How much charge puts NLi⁹⁺'s 1sσ level at −50?

An electron in ℝ³ has H = −½Δ − λ(7/r_A + 3/r_B) in atomic units, with A and B fixed 0.15 apart. 1sσ is the lowest level with axial angular momentum 0. We enclose the coupling λ at which its energy is −50.

Bounds are rounded outwards (lower ones down, upper ones up), and the denominator ⟨P·WP⟩ is rounded down. Gaps come from the printed bounds.

Put ξ = (r_A+r_B)/0.15, η = (r_B−r_A)/0.15 and ψ = e^(−0.75ξ)P(ξ,η). Times 2r_Ar_B, the equation becomes LP = λWP, with W = 1.5ξ + 0.6η ≥ 0.9 and
LP = −(ξ²−1)(P_ξξ − 1.5P_ξ) − 2ξ(P_ξ − 0.75P) − (1−η²)(P_ηη − 0.5625P) + 2ηP_η.
L is symmetric for the weight e^(−1.5ξ), under which ξ and η are independent, with ⟨ξ⟩ = 5/3, ⟨ξ²⟩ = 29/9, ⟨ξ³⟩ = 67/9, ⟨ξ⁴⟩ = 563/27, ⟨η²⟩ = 1/3, ⟨η⁴⟩ = 1/5, ⟨η⁶⟩ = 1/7 and ⟨η⁸⟩ = 1/9.

λ is the lowest eigenvalue of this problem, and Temple's bound needs a floor ρ under the second. The values of 1/λ are the eigenvalues of the attraction relative to −½Δ + 50. For one charge Z they are (1/10)Z times 1 (once), 1/2, 1/3, …, from hydrogen's levels at m = 0. By Weyl's inequality, the sum's second is at most A's second plus B's first. So 1/λ₂ ≤ (7/10)(1/2) + (3/10)(1), and ρ = 20/13 will do. Adding the two top ones already gives λ ≥ 1.

L acts as
L(1) = 0.5625 + 1.5ξ − 0.5625η²,
L(η) = 2.5625η + 1.5ξη − 0.5625η³,
L(η²) = −2 + 6.5625η² + 1.5ξη² − 0.5625η⁴,
L(ξ) = −1.5 − 1.4375ξ + 3ξ² − 0.5625ξη²,
so P = 28 + ξ + 10η + 4η² has LP = 6.25 + 40.5625ξ + 25.625η + 3ξ² + 15ξη + 10.5η² + 5.4375ξη² − 5.625η³ − 2.25η⁴ and WP = 42ξ + 16.8η + 1.5ξ² + 15.6ξη + 6η² + 6ξη² + 2.4η³.
Then ⟨P·LP⟩/⟨P·WP⟩ ≈ 2966.167/2660.988, the mean, is between 1.11468 and 1.11469, so λ ≤ 1.11469. The residual f = LP − 1.11WP is
6.25 − 6.0575ξ + 6.977η + 1.335ξ² − 2.316ξη + 3.84η² − 1.2225ξη² − 8.289η³ − 2.25η⁴.
Averaged over η, f² is about 53.389 − 95.053ξ + 62.621ξ² − 17.262ξ³ + 1.7822ξ⁴, and its exact coefficients give ⟨f²⟩ ≤ 5.41. The variance is at most ⟨f²/W⟩/⟨P·WP⟩, and W ≥ 0.9 puts that under 5.41/(0.9×2660.988) ≤ 0.00226. Temple's bound, mean − variance/(ρ − mean), is λ ≥ 1.11468 − 0.00226/(20/13 − 1.11469) ≥ 1.1093.

Goerisch's device recovers what W ≥ 0.9 wastes: for any polynomial w, ⟨f²/W⟩ ≤ 2⟨fw⟩ − ⟨Ww²⟩ + ⟨(f−Ww)²⟩/0.9. From 6.02 at w = 0, the best w of degrees (0,1) in ξ and η gives 4.49 (λ ≥ 1.11069), (1,2) gives 4.13 (λ ≥ 1.11101), (1,4) gives 3.17 (λ ≥ 1.11186), (2,6) gives 2.34 (λ ≥ 1.11260) and (4,8) gives 2.08 (λ ≥ 1.11283).

At w = 0, dropping any term but the 28 from 28 + ξ + 10η + 4η² leaves [0.94, 1.15] without 10η, [1.061, 1.118] without 4η² and [1.098, 1.116] without ξ.

Lehmann's method maximizes Temple's bound over all P of given degrees in ξ and η, still with ρ = 20/13. The small w has the same degrees as P, and the large w, which the gap refers to, one more in ξ and two more in η. Each row raises whichever degree turns out to help more.
degrees | λ ≥ (small w) | λ ≥ (large w) | λ ≤ | gap/λ | time
(0,0) | 0.929 | 1.050 | 1.150 | 9.0% | 2 ms
(0,1) | 1.058 | 1.091 | 1.119 | 2.5% | 3 ms
(0,2) | 1.1029 | 1.1096 | 1.1154 | 0.52% | 4 ms
(1,2) | 1.1116 | 1.1130 | 1.1144 | 0.13% | 10 ms
(1,3) | 1.11304 | 1.11368 | 1.11429 | 0.055% | 20 ms
(2,3) | 1.11397 | 1.11410 | 1.11424 | 0.013% | 40 ms
(3,3) | 1.114139 | 1.114184 | 1.114228 | 0.0039% | 60 ms
(3,4) | 1.114179 | 1.114202 | 1.114227 | 0.0022% | 0.1 s
(4,4) | 1.1142134 | 1.1142190 | 1.1142256 | 0.00059% | 0.2 s

By scaling, charges 7 and 3 at the distance 0.15λ have the energy (−50)/λ². By the virial theorem, distance times energy falls as they part, so NLi⁹⁺ at 0.15 has 1sσ above (−50)/1.114219 ≥ −44.88.